Bosons at fillings 1, 3 and 10 of the lowest Landau level, with dipolar repulsion and a contact force

Spinless bosons on the infinite plane are confined to the lowest Landau level, with ν particles per flux quantum. Lengths are in magnetic lengths. Parallel dipoles stand side by side in a frozen Gaussian transverse state with oscillator length 0.4. The net contact term is tuned to zero, and the rest falls as 1/r³. The pair potential is v(r) = 2 (4/√π) ∫₀^∞ s² exp(−s²r²) ds/(1 + 0.32s²)^(3/2). A contact force adds the pseudopotential V₀ = 1. We bound ε, the least interaction energy per particle less the uniform mean field, in this projected model.

Bounds are rounded outwards: lower ones and their terms down, and upper ones (the trial states' energies) up. Gaps and percentages come from the printed numbers.

The guiding centres Rⱼ have a structure factor s = ⟨|Σⱼ exp(ik·Rⱼ)|²⟩/N ≥ 0, averaged over angles and without the mean density's peak. Write x = k² and [f] = ∫s f exp(−x/2) dx. A particle has on average aₘ = 2ν − 2(−1)ᵐ + [Lₘ] ≥ 0 partners of relative angular momentum m, with Laguerre's Lₘ(x). The statistics make aₘ = 0 for odd m. With U = 1 + v̂/(4π), ε = ε₀ + [U]/2, where ε₀ = −½∫U exp(−x/2) dx = −2.174, rounded down. Since s ≥ 0, any W ≤ U has [W] ≤ [U]. A certificate is a W whose moment the constraints bound from below. Interval arithmetic proves each inequality for all x > 0.

ν = 1.
W = −0.29L₁ + 0.04L₃ = −0.25 + 0.17x + 0.12x²/2 − 0.04x³/6 ≤ U

x | 0.5 | 1 | 2 | 4 | 7.4 | 10 | 15
U | 2.423 | 2.248 | 2.046 | 1.828 | 1.635 | 1.546 | 1.434
W | −0.151 | −0.027 | 0.277 | 0.963 | 1.592 | 0.783 | −6.700

So [W] = 0.5 + 0.5ν, and ε ≥ −2.174 + 0.500 = −1.674.

ν = 3. Use the same certificate.

So [W] = 0.5 + 0.5ν, and ε ≥ −2.174 + 1.000 = −1.174.

ν = 10. Use the same certificate.

So [W] = 0.5 + 0.5ν, and ε ≥ −2.174 + 2.750 = 0.576.

From above, a condensate with one vortex in each cell of area 2π has ε = νΣU(G²) exp(−G²/2), over nonzero reciprocal vectors. The triangular lattice's first shells, of six each, have G² = 4π/√3 times 1, 3 and 4, where U = 1.641, 1.344 and 1.283. The table sums all shells, unrounded.

State | ν = 1 | ν = 3 | ν = 10
triangular vortex lattice | 0.27 | 0.79 | 2.62
square vortex lattice | 0.31 | 0.91 | 3.03

Optimized lower bounds follow, first from the pair constraints up to a given m, and last with one group of them left out.

Constraints | ν = 1 | ν = 3 | ν = 10 | Time
s ≥ 0 alone | −2.18 | −2.18 | −2.18 | –
m ≤ 1 | −2.18 | −2.18 | −2.18 | 0.02 s
m ≤ 3 | −1.66 | −1.15 | 0.65 | 0.03 s
m ≤ 5 | −1.59 | −1.08 | 0.74 | 0.04 s
m ≤ 7 | −1.59 | −1.08 | 0.74 | 0.06 s
m ≤ 11 | −1.58 | −1.06 | 0.76 | 0.06 s
m ≤ 15 | −1.58 | −1.06 | 0.77 | 0.09 s
m ≤ 19 | −1.58 | −1.06 | 0.77 | 0.09 s
m ≤ 19 without the statistics' zeros | −2.18 | −2.18 | −2.18 | –
m ≤ 19 without aₘ ≥ 0 | −1.65 | −1.13 | 0.70 | –

With gaps relative to |ε₀|:
At ν = 1, −1.58 ≤ ε ≤ 0.27 (85%).
At ν = 3, −1.06 ≤ ε ≤ 0.79 (85%).
At ν = 10, 0.77 ≤ ε ≤ 2.62 (85%).

The first amplitudes at the relaxations' optima are uncertified, and 0 means under 0.0005.

m | 0 | 2 | 4 | 6
pseudopotential Vₘ | 2.35 | 0.0917 | 0.0324 | 0.0175
ν = 1: aₘ with pair constraints | 0.72 | 7.38 | 0 | 4.36
in the best trial state | 2.32 | 6.13 | 0 | 8.57
ν = 3: aₘ with pair constraints | 5.35 | 19.71 | 0 | 20.59
in the best trial state | 6.96 | 18.39 | 0 | 25.71
ν = 10: aₘ with pair constraints | 21.58 | 62.65 | 0 | 80.25
in the best trial state | 23.19 | 61.31 | 0 | 85.71